Order of two Bloch levels at Γ in a tetragonal lattice with space group P4₂/mnm

A particle in the infinite continuum has H = −∇² + V, with

V = −0.6 C₁ + C₂
C₁ = cos x cos z + cos y cos z
C₂ = sin x sin y cos z

The coordinates are the phases bᵢ·r of the cell's reciprocal basis, so ∇² = ∂x² + ∂y² + 0.25∂z², with energies in units of ħ²b₁²/2m. Reciprocal vectors G = (h, j, l) have integer entries, and |G|² = h² + j² + 0.25l².

At Bloch vector k = (0, 0, 0), sector A is even under (x, y, z) → (y, x, z) and (x, y, −z), and odd under (−x + π, y + π, z + π). Sector B is even under (−y, −x, z), and odd under (−x + π, y + π, z + π) and (x, y, −z). Bound their lowest levels, E_A and E_B, and Δ = E_B − E_A.

Bounds are rounded outwards (lower ones down, upper ones up). Percentages, and bounds on Δ for this V, come from the printed numbers.

Term by term V ≥ −(0.6×2 + 1×1) = −2.2, and subdividing the cell proves V ≥ v = −1.37.

Sector A has symmetrized waves of kinetic energy 0.25, 1, 2, …, of which eight are needed.

function | kinetic energy t | mean square
f₁ = cos z | 0.25 | 1/2
f₂ = cos x + cos y | 1 | 1
f₃ = sin x sin y | 2 | 1/4
f₄ = cos x cos 2z + cos y cos 2z | 2 | 1/2
f₅ = cos x cos y cos z | 2.25 | 1/8
f₆ = sin x sin y cos 2z | 3 | 1/8
f₇ = cos 2x cos z + cos 2y cos z | 4.25 | 1/2
f₈ = sin 2x sin y cos z + sin x sin 2y cos z | 5.25 | 1/4

C₁f₁ = (1/2) f₂ + (1/2) f₄
C₂f₁ = (1/2) f₃ + (1/2) f₆
Vf₁ = −0.3 f₂ + 0.5 f₃ − 0.3 f₄ + 0.5 f₆
C₁f₂ = f₁ + 2 f₅ + (1/2) f₇
C₂f₂ = (1/2) f₈
Vf₂ = −0.6 f₁ − 1.2 f₅ − 0.3 f₇ + 0.5 f₈

So f₁ has energy θ = 0.25, and squared couplings (after normalization) w₂ = 0.3²×2 = 0.18, w₃ = 0.5²/2 = 0.125, w₄ = 0.3² = 0.09 and w₆ = 0.5²/4 = 0.0625. Orthogonal to f₁ and f₂, H ≥ t + v ≥ 2 − 1.37 = 0.63. So E = −0.215 is a lower bound if the Schur complement of H − E on f₁ and f₂ is nonnegative. Each other function lowers that by at most the product of its couplings over t + v − E, which leaves 1/2 × [[a, b], [b, c]], with
a = 0.465 − 0.215/0.845 − 0.0625/1.845 ≥ 0.1766
c = 2.43 − 0.36/1.095 − 0.09/3.095 − 0.125/4.095 ≥ 2.0416
b = −0.6
As a > 0 and ac ≥ b², E_A ≥ −0.215. From above, f₁ + u f₂ has energy (0.25 − 1.2 u + 2 u²)/(1 + 2 u²), and u = 0.32 gives E_A ≤ 0.059.

Sector B starts at t = 0.25, 2, 2.25, …, of which ten are needed.

function | t | mean square
g₁ = sin z | 0.25 | 1/2
g₂ = cos x sin 2z + cos y sin 2z | 2 | 1/2
g₃ = cos x cos y sin z | 2.25 | 1/8
g₄ = sin 3z | 2.25 | 1/2
g₅ = sin x sin y sin 2z | 3 | 1/8
g₆ = cos 2x sin z + cos 2y sin z | 4.25 | 1/2
g₇ = cos x cos y sin 3z | 4.25 | 1/8
g₈ = sin 2x sin y sin z + sin x sin 2y sin z | 5.25 | 1/4
g₉ = cos 2x sin 3z + cos 2y sin 3z | 6.25 | 1/2
g₁₀ = sin 2x sin y sin 3z + sin x sin 2y sin 3z | 7.25 | 1/4

C₁g₁ = (1/2) g₂
C₂g₁ = (1/2) g₅
Vg₁ = −0.3 g₂ + 0.5 g₅
C₁g₂ = (1/2) g₁ + g₃ + (1/2) g₄ + (1/4) g₆ + g₇ + (1/4) g₉
C₂g₂ = (1/4) g₈ + (1/4) g₁₀
Vg₂ = −0.3 g₁ − 0.6 g₃ − 0.3 g₄ − 0.15 g₆ − 0.6 g₇ + 0.25 g₈ − 0.15 g₉ + 0.25 g₁₀

Here θ = 0.25, and w₂ = 0.3² = 0.09 and w₅ = 0.5²/4 = 0.0625. Keeping g₁ and g₂, with E = 0.149 below 2.25 − 1.37:
a = 0.101 − 0.0625/1.481 ≥ 0.0587
c = 1.851 − 0.18/0.731 − 0.1125/2.731 − 0.03125/3.731 − 0.0225/4.731 − 0.03125/5.731 ≥ 1.5449
b = −0.3
As a > 0 and ac ≥ b², E_B ≥ 0.149. From above, g₁ + u g₂ has energy (0.25 − 0.6 u + 2 u²)/(1 + u²), and u = 0.17 gives E_B ≤ 0.201.

So far 0.09 ≤ Δ ≤ 0.416, which already puts A lower. Now let P project on a sector's n functions of least kinetic energy, listed above or not. Ritz's upper bound ignores the rest. Schur's lower bound keeps the couplings to them, but lowers V to −1.37 among them. Aronszajn's lowers W = V + 1.37 ≥ 0 to WP(PWP)⁻¹PW, and also bounds the second level, which Temple's inequality needs.

sector | n | Ritz (upper) | Schur | Aronszajn | Temple | (upper − best lower)/splitting | time
A | 1 | 0.25 | −0.64 | −0.50 | no bound | 303% | 4 ms
A | 4 | −0.030 | −0.118 | −0.100 | −0.194 | 28% | 5 ms
A | 9 | −0.0673 | −0.0772 | −0.0765 | −0.1040 | 3.7% | 5 ms
A | 20 | −0.07460 | −0.07472 | −0.07471 | −0.07544 | 0.044% | 6 ms
A | 44 | −0.07469542 | −0.07469571 | −0.07469570 | −0.07469965 | 0.00011% | 9 ms
B | 1 | 0.25 | 0.05 | 0.07 | −0.02 | 73% | 4 ms
B | 4 | 0.198 | 0.151 | 0.154 | 0.148 | 18% | 5 ms
B | 9 | 0.17355 | 0.17301 | 0.17303 | 0.17151 | 0.21% | 5 ms
B | 20 | 0.173128 | 0.173108 | 0.173108 | 0.173013 | 0.0081% | 5 ms
B | 45 | 0.17311105 | 0.17311103 | 0.17311103 | 0.17311087 | 8.1×10⁻⁶% | 9 ms

Hence 0.24780645 ≤ Δ ≤ 0.24780675, and A is lower. Among all the levels at this k (uncertified), E_A is band 2 and E_B is band 3.

First-order perturbation theory gives Δ = 0, missing the splitting. Second order gives 0.25 − 0.18/0.75 − 0.215/1.75 − 0.0625/2.75 ≈ −0.1356 for A, which is provably too low, by about 25% of |Δ|. For B it gives 0.25 − 0.09/1.75 − 0.0625/2.75 ≈ 0.1758, which is provably too high, by about 1.1% of |Δ|.

By Hellmann–Feynman, ⟨C⟩ is a level's slope in that term's amplitude. Every term has mean 0 in f₁ and g₁. The means in the converged states are uncertified, and the last column is proved.

term | mean in state A | in state B | Δ without the term
C₁ | 0.71 | 0.19 | [0.0694, 0.0695]
C₂ | −0.14 | −0.05 | [0.201, 0.202]